Relaxation rate of a birth–death process with inflow

A count n = 0, 1, 2, … rises by one at rate b(n) = 2 (inflow) and falls by one at rate d(n) = 0.25n + 0.5 min(n, 6) (decay + service). Bound the generator's gap Δ, with no cut-off on n.

Bounds are rounded outwards (lower ones down, upper ones up), and the constant B in Hardy's inequality is rounded up. Percentages come from the printed bounds.

For any observable f, the differences f(n+1) − f(n) decay under a tridiagonal matrix whose row n is −d(n), a(n) = b(n) + d(n+1), −b(n+1). Constants drop out, so its lowest level is Δ. A positive trial vector with successive ratios v(n) gives Chen's Barta-type bound Δ ≥ inf κ(n), κ = a(n) − d(n)/v(n−1) − b(n+1)v(n).
With v = 1, κ = 0.25 for n ≥ 6, and runs 0.75, 0.75, 0.75, 0.75, 0.75, 0.75, 0.25, 0.25, 0.25, …. Its least value is at n = 6, so Δ ≥ 1/4.
With v = 9/8, κ = (n + 12)/36 for n ≥ 6, and runs 0.5, 7/12, 2/3, 0.75, 5/6, 11/12, …. Its least value is at n = 0, so Δ ≥ 1/2.

From π(n+1)/π(n) = b(n)/d(n+1), the equilibrium π runs 0.0692, 0.1845, 0.2459, 0.2186, 0.1457, 0.0777, 0.0345, 0.0145, 0.0058, 0.0022, …, with median 3. Hardy's inequality gives Δ ≥ 1/(4B), where B is the largest product of a tail's probability and the resistance Σ1/(πb) between it and the median. From the unrounded π, the largest on each side are 0.254 × 4.74 for n ≤ 1 and 0.136 × 5.72 for n ≥ 5. So Δ ≥ 1/(4 × 1.21) ≥ 0.206.

To force κ ≥ x, take p(n) = b(n+1)v(n) from the pivots p(n) = a(n) − x − b(n)d(n)/p(n−1):
n | b | d | a | p at x = 0.69, rounded down | at 0.71, up
0 | 2 | 0 | 2.75 | 2.06 | 2.04
1 | 2 | 0.75 | 3.5 | 2.08 | 2.06
2 | 2 | 1.5 | 4.25 | 2.11 | 2.09
3 | 2 | 2.25 | 5 | 2.17 | 2.14
4 | 2 | 3 | 5.75 | 2.29 | 2.24
5 | 2 | 3.75 | 6.5 | 2.53 | 2.45
6 | 2 | 4.5 | 6.75 | 2.5 | 2.37
7 | 2 | 4.75 | 7 | – | 2.29
8 | 2 | 5 | 7.25 | – | 2.18
9 | 2 | 5.25 | 7.5 | – | 1.98
10 | 2 | 5.5 | 7.75 | – | 1.49
11 | 2 | 5.75 | 8 | – | −0.428
As p(6) ≥ (5/4)b(7), continue with v = 5/4. Then κ(7 + j) − 0.69 ≥ 0.05j + 0.01 ≥ 0, so Δ ≥ 0.69. The pivot −0.428 shows that a finite block has a level at or below 0.71, so Δ ≤ 0.71.

The same two tests, with x optimized:
pivots kept | tail v | Δ ≥ | Δ ≤ | width over the best upper bound | seconds
3 | 7/6 | 0.559 | 1.38 | 117% | 0.01
5 | 5/4 | 0.647 | 0.933 | 41% | 0.02
8 | 11/9 | 0.6981 | 0.750 | 7.4% | 0.02
11 | 7/6 | 0.70112 | 0.7086 | 1.1% | 0.02
14 | 9/8 | 0.701430 | 0.70207 | 0.091% | 0.02
16 | 10/9 | 0.701439 | 0.701534 | 0.014% | 0.02
19 | 11/10 | 0.701441 | 0.701445 | <0.001% | 0.02

So 0.701441 ≤ Δ ≤ 0.701445, a width of under 0.001% of the upper bound. Hardy reaches 29% of that bound, and v = 9/8 reaches 71%. The test function n has ⟨b⟩/Var n ≈ 2.000/2.807, about 1.02 times that bound (uncertified).